From density inequalities to an energy bound: Lr⁵³⁺

Lr⁵³⁺ (tin-like lawrencium) has 50 electrons and a fixed nucleus, with H = Σᵢ(−½∇ᵢ² − 103/rᵢ) + W (continuum, nonrelativistic, atomic units), where W sums 1/rᵢⱼ over 1225 pairs. A state with density ρ has kinetic energy T ≥ K∫ρ^(5/3) with K = 2.235 (Lieb–Thirring, with Frank, Hundertmark, Jex and Nam's constant), and ⟨W⟩ ≥ D(ρ) − C∫ρ^(4/3) with C = 1.68 (Lieb–Oxford), where D is the Hartree energy. Use them to bound Lr⁵³⁺'s lowest energy E.

Bounds are rounded outwards (lower ones down, upper ones up). Gaps and percentages come from the printed numbers.

The Hartree–Fock determinant [Kr] 4d¹⁰ 4f⁴ ⁵I gives E ≤ −31635. It has T = 31635 against K∫ρ^(5/3) = 23443, and a repulsion 415 below its Hartree energy against the allowance C∫ρ^(4/3) = 903 (ρ spherically averaged). So Lieb–Thirring gives away 8192, or 26% of T, and Lieb–Oxford 488.

Without W, Lieb–Thirring gives E ≥ −1.471 × 103² × 50^(1/3) ≥ −57493, where the exact shells give −103²(2/2 + 8/8 + 18/18 + 22/32) ≥ −39121. To keep W, use D(ρ) ≥ ∫Vρ − D(σ), which drops D(ρ − σ) ≥ 0. Here σ is a sum of Gaussians of charges q and radii a, with the potential V = Σq erf(r/a)/r. Then E ≥ 50μ − D(σ) + ∫min[Kρ^(5/3) − Cρ^(4/3) − (103/r − V + μ)ρ], minimized over ρ at each point. With (q, a) = (0.61, 0.0039), (3.8, 0.018), (12.9, 0.057), (32.3, 0.15) and μ = −140, E ≥ −48114. That is still 8993 below the bare shells.

Instead, apply Lieb–Thirring only to a share ε of T, just to tame the concave term, and keep the rest exact. As f(ρ) = εKρ^(5/3) − Cρ^(4/3) ≥ −C²ρ/(4εK), that costs about εT + 50C²/(4εK) = 31635ε + 15.8/ε, which suggests ε ≈ 0.022. The full bound is best at ε = 0.022, which leaves 50 electrons in h = −0.489∇² − 103/r + V − C²/(0.088K), a shift of about 14.4. Then (q, a) = (1.2, 0.0082), (4.8, 0.032), (15.3, 0.084), (28.9, 0.23) gives D(σ) ≤ 7163.7 (the unrounded sum of self-energies near 70.1, 287, 1112, 1449 and cross terms near 197, 245, 170, 922, 674, 2038) and, per electron, the lower bounds 1s² −4843.4, 2s² −941.8, 2p⁶ −916.7, 3s² −321.6, 3p⁶ −309.4, 3d¹⁰ −286.9, 4s² −152.5, 4p⁶ −146.8, 4d¹⁰ −136.4, 4f⁴ −123.0, so E ≥ −25481.0 − 7163.7 ≥ −32645.

A better line under f is a tangent to its convex envelope g, taken at the local value of σ: f(ρ) ≥ g(σ) + g′(σ)(ρ − σ). For ε = 0.03, g = f above ρ = (C/(2εK))³ = 1966, where the determinant has about 13 electrons. Now h = −0.485∇² − 103/r + V + g′(σ), with (q, a) = (0.16, 0.0043), (1.2, 0.0099), (4.9, 0.034), (15.2, 0.085), (28.8, 0.23). The tables give its terms at a few radii (adding V's parts as rounded), and then its filled levels beside the unscreened ones.

r | σ | V | g′(σ)
0.01 | 107000 | 16 + 102 + 158 + 201 + 141 = 618 | 146
0.02 | 24200 | 8 + 60 + 146 + 198 + 141 = 553 | 28.7
0.05 | 6130 | 3 + 24 + 94 + 181 + 139 = 441 | −3.57
0.1 | 1470 | 2 + 12 + 49 + 137 + 133 = 333 | −10.5
0.2 | 217 | 0.8 + 6.0 + 24.5 + 75.9 + 112.5 = 219.7 | −10.5
0.5 | 3.77 | 0.3 + 2.4 + 9.8 + 30.4 + 57.5 = 100.4 | −10.5

subshell | electrons | −103²/(1.94n²) | determinant's orbital energy | level ≥
1s | 2 | −5469 | −4790 | −4740.2
2s | 2 | −1367 | −934 | −930.2
2p | 6 | −1367 | −909 | −908.4
3s | 2 | −608 | −314 | −317.1
3p | 6 | −608 | −302 | −306.1
3d | 10 | −608 | −279 | −285.1
4s | 2 | −342 | −143 | −148.8
4p | 6 | −342 | −137 | −143.4
4d | 10 | −342 | −126 | −133.4
4f | 4 | −342 | −113 | −120.2

With D(σ) ≤ 7180.6 (the unrounded sum of self-energies near 2.38, 58.0, 282, 1084, 1439 and cross terms near 20.1, 25.8, 32.2, 22.6, 187, 241, 169, 918, 685, 2014) and ∫[σg′(σ) − g(σ)] ≤ 223.7, E ≥ −25085.8 − 7180.6 − 223.7 ≥ −32491. Other shares, with σ refitted, give:

ε | constant shift: E ≥ | tangent: E ≥ | gain
0.007 | −33699 | −33697 | 2
0.01 | −33117 | −33107 | 10
0.06 | −33479 | −32653 | 826
0.1 | −34850 | −32994 | 1856

Evaluating each step in the determinant splits the gap (uncertified):

step | constant, ε = 0.022 | tangent, ε = 0.03
Lieb–Oxford | 488 | 488
Lieb–Thirring on εT | 180 | 246
replacing f by a line | 330 | 112
D(ρ − σ) | 1 | 1
the rest (orbital relaxation, mesh and rounding) | 11 | 9

The pointwise, constant and tangent bounds miss the determinant by 52%, 3.2% and 2.7% of its energy. In the last, Lieb–Oxford causes 57% of the gap. The bound −32491 closes 89% of the bare shells' gap. Onsager's smearing, which needs no share of T, gives the best bound, E ≥ −32029. The pointwise, constant and tangent bounds took 1, 2 and 11 seconds, but the constant one started from the σ of Onsager's bound, which took 7.